22 particles with the logarithmic repulsion −ln r in a periodic 2D cell

22 identical classical particles lie in a periodic cell of area 22, which is a 60° rhombus. They and their images interact by v(r) = −ln r, in a uniform neutralizing background. Enclose e₀, the least value of the energy per particle e.

Bounds, including those on the frustration, are rounded outwards (lower ones down, upper ones up). Gaps come from the printed bounds.

The edges are 5.04, 5.04, and the wave exp(2πik·x) with indices (n₁ n₂) has k² = q/19.053, where q = n₁² + n₂² − n₁n₂. Take Ewald's split v = s + w with s = ½E₁(πr²), and let a hat denote the Fourier transform. Then e = b + ½ Σ s(r) + ½ Σ m ŵ(k). The first sum is over a particle's partners and images, averaged over particles, and the second over k ≠ 0, with m = |Σ exp(2πik·x)|²/484. The constant is b = [−ŝ(0) − w(0)]/2 = −0.6804864. Both sums are nonnegative, so e₀ ≥ −0.6805.

A Bravais lattice fits if its reciprocal basis has integer indices with determinant ±22. The best found are:
basis | q | first three r (partners) | ½ Σ s | ½ Σ m ŵ | e, at most
(5 3) (1 5) | 19, 21 | 0.999 (2), 1.05 (2), 1.212 (2) | 0.0100756 | 0.0125646 | −0.657846
(1 4) (6 2) | 13, 28 | 0.826 (2), 1.212 (2), 1.431 (2) | 0.02115 | 0.02861 | −0.6307
(4 2) (1 6) | 12, 31 | 0.794 (2), 1.276 (2), 1.394 (2) | 0.02589 | 0.03575 | −0.6188
(1 3) (8 2) | 7, 52 | 0.606 (2), 1.212 (2), 1.652 (2) | 0.086 | 0.138 | −0.456
The best of 304 numerical descents is lower by 4.2×10⁻⁵. A particle's nearest partners average 0.27 at 0.97–0.98, 2.36 at 0.99–1.03, 0.18 at 1.05, 1.18 at 1.07–1.08, 0.73 at 1.11–1.12 and 0.18 at 1.14, and its verified energy gives e₀ ≤ −0.657888.

Following Delsarte and Yudin, move a function g(x) = Σ g_k cos(2πk·x)/22 from the first sum to the second. Both stay nonnegative if g lies below s summed over images and g_k ≥ −ŵ(k), and the bound rises by [g₀ − g(0)]/2. Linear programs find g, and Taylor bounds on boxes prove the inequality. Gaps are relative to the 0.0226 between b and the upper bound. Unused waves have g_k = 0, so their ½ Σ m ŵ is dropped, which is listed for the best trial on the same scale. The relaxed (dual) optimum can give an unused wave an impossible m ≤ −0.002, and the first with k² < 5.5 is named.
q up to | waves | lower bound | gap | dropped | violated | seconds
4 | 18 | −0.6788 | 93% | 56% | m(3 2) = −0.28 | 0.09
12 | 42 | −0.6734 | 69% | 55% | m(4 3) = −0.18 | 0.1
21 | 84 | −0.66506 | 32% | 3.5% | m(6 5) = −0.15 | 0.2
39 | 150 | −0.66027 | 11% | under 0.1% | m(7 6) = −0.060 | 0.1
64 | 240 | −0.66007 | 9.7% | under 0.1% | m(9 7) = −0.016 | 0.3
93 | 348 | −0.660048 | 9.6% | under 0.1% | m(11 9) = −0.047 | 0.2
So −0.660048 ≤ e₀ ≤ −0.657888.

Some waves of the best certificate, with m averaged over those related by symmetry (uncertified; 0 means zero within the solvers' tolerance):
indices | number | q | k | ŵ | ŵ + g_k | m, relaxed | m, trial
(1 1) | 6 | 1 | 0.229 | 2.57 | 2.58 | 0 | 4×10⁻⁷
(2 1) | 6 | 3 | 0.397 | 0.616 | 0.614 | 0 | 2×10⁻⁶
(2 2) | 6 | 4 | 0.458 | 0.392 | 0.387 | 0 | 1×10⁻⁵
(3 2) | 12 | 7 | 0.606 | 0.137 | 0.125 | 0 | 8×10⁻⁵
(3 3) | 6 | 9 | 0.687 | 0.0764 | 0.0638 | 0 | 2×10⁻⁵
(4 2) | 6 | 12 | 0.794 | 0.0349 | 0.0232 | 0 | 3×10⁻⁶
(4 3) | 12 | 13 | 0.826 | 0.0273 | 0.0162 | 0 | 0.0019
(4 4) | 6 | 16 | 0.916 | 0.0135 | 0.00378 | 0 | 1×10⁻⁵
(5 3) | 12 | 19 | 0.999 | 0.00696 | 0 | 0.0028 | 0.11
(5 4) | 12 | 21 | 1.050 | 0.00453 | 0 | 0.35 | 0.25
(5 5) | 6 | 25 | 1.145 | 0.00197 | 0 | 0.26 | 0.0040
(6 3) | 6 | 27 | 1.190 | 0.00131 | 0 | 0.046 | 0.0001
(6 4) | 12 | 28 | 1.212 | 0.00107 | 0 | 0.0033 | 0.11
(6 5) | 12 | 31 | 1.276 | 0.000589 | 8.4×10⁻⁵ | 0 | 0.0045
(7 6) | 12 | 43 | 1.502 | 5.88×10⁻⁵ | 0.0011 | 0 | 0.033
Over all waves, and from unrounded values, the trial's ½ Σ (ŵ + g_k) m is 40% of the gap, with 11% from (7 6), and its pairs' s − g is the rest.

The infinite triangular crystal has e = −0.660559. This cell provably frustrates it, by between 0.00051 and 0.0027 per particle.